Young-diagram inequalities for an SU(3) strip with four sites and three squares per cell

For each n ∈ ℤ, the sites aₙ, bₙ, cₙ and dₙ have three states (colours), P swaps two sites, and

H = Σₙ [P(aₙ, bₙ) + P(aₙ, cₙ) + P(aₙ, aₙ₊₁) + P(bₙ, dₙ) + P(cₙ, dₙ) + P(dₙ, aₙ₊₁)].

Bound the ground-state energy per cell, e, in exact rationals.

Bounds and percentage ranges are rounded outwards (lower ends down, upper ends up), but values after ≈ are rounded to the nearest. The gap and percentages come from the printed bounds.

Averaged over n, let x = ⟨P(aₙ, bₙ) + P(aₙ, cₙ)⟩/2, y = ⟨P(aₙ, aₙ₊₁)⟩, z = ⟨P(bₙ, dₙ) + P(cₙ, dₙ)⟩/2 and u = ⟨P(dₙ, aₙ₊₁)⟩, so that e = 2x + y + 2z + u. A block here is two groups of sites, with one coupling inside each and one between them. The sum P(A) of all swaps in a group equals Σ(column − row) over the boxes of its Young diagram, which has at most three rows and is written by row lengths. The swaps across are P(A; B) = P(A ∪ B) − P(A) − P(B), and α⊗β → γ gives the diagrams of A, B and A ∪ B. A block's lowest level, averaged over its images under the lattice's symmetries, is a linear inequality on the means, and a linear program combines these.

Single bonds give x ≥ −1, y ≥ −1, z ≥ −1 and u ≥ −1, so e ≥ −2 − 1 − 2 − 1 = −6. Such blocks of three gain nothing in x, y, z and u alone.

Blocks of four sites:
- P(a₁, d₁; b₁, a₂) is least for [11]⊗[2] → [211], at −2 + 1 − 1 = −2, tied with [2]⊗[11] → [211] and [2]⊗[2] → [22], so x + y + z + u ≥ −2 (the last optimum had −4).
- P(a₁, d₁; b₁, c₁) is least for [11]⊗[2] → [211], at −2 + 1 − 1 = −2, tied with [2]⊗[11] → [211] and [2]⊗[2] → [22], so x + z ≥ −1 (was −2).
Then e = (x + y + z + u) + (x + z) ≥ −2 − 1 = −3. An optimal point is x = −1/2, y = 0, z = −1/2, u = −1. Such blocks of five or six gain nothing in x, y, z and u alone.

All two-group blocks of up to six among nine consecutive sites (ordered a₁, b₁, c₁, d₁, a₂, …), with 21 unknowns, stay at −3.

From above, take products of antisymmetrized blocks. A swap is −1 inside one, and between blocks its mean is the chance of equal colours. Periods of 1, 2 and 3 cells were searched.
- Single sites, repeated every two cells: give colour 1 to a₁, d₁, b₂, c₂ and colour 2 to b₁, c₁, a₂, d₂. Then x = 0, y = 0, z = 0 and u = 0, so e ≤ 0.
- Pairs, repeated every two cells: antisymmetrize a₁b₁ in colours {1, 2}, c₁d₁ in colours {1, 3}, a₂b₂ in colours {2, 3} and c₂d₂ in colours {1, 3}. Then x = (−2×1 + 2×1/4)/4 = −3/8, y = 1/4, z = (−2×1 + 2×1/4)/4 = −3/8 and u = 1/4, so e ≤ −1.
- Up to three sites, repeated every three cells: antisymmetrize a₁b₁c₁ in a singlet, d₁a₂b₂ in a singlet, c₂d₂a₃ in a singlet and b₃c₃d₃ in a singlet. Then x = (−3×1 + 3×1/3)/6 = −1/3, y = 1/3, z = (3×1/3 − 3×1)/6 = −1/3 and u = (−2×1 + 1/3)/3 = −5/9, so e ≤ −14/9 ≈ −1.5556.

Numerically, weighted clusters of 9 sites certify e ≥ −2.753 (0.5 s for the best cluster tried), and a matrix-product state of bond dimension 32 certifies e ≤ −2.430 (4 s). The gap between the rational bounds −3 and −14/9 is 1.44, about 33% of the best upper bound's depth below the infinite-temperature energy of 2. By the numerical bounds, the rational lower bound's own error is 17 to 40% of that gap.

The matrix-product state has x = −0.217, y = −0.346, z = −0.694 and u = −0.263 (uncertified).

With coupling J on the u bonds, e = 2x + y + 2z + Ju. The inequalities above give:

J | optimal x, y, z, u | e ≥
0 to 1 | 0, −1, −1, 0 | −3
1 to 4 | −1/2, 0, −1/2, −1 | −2 − J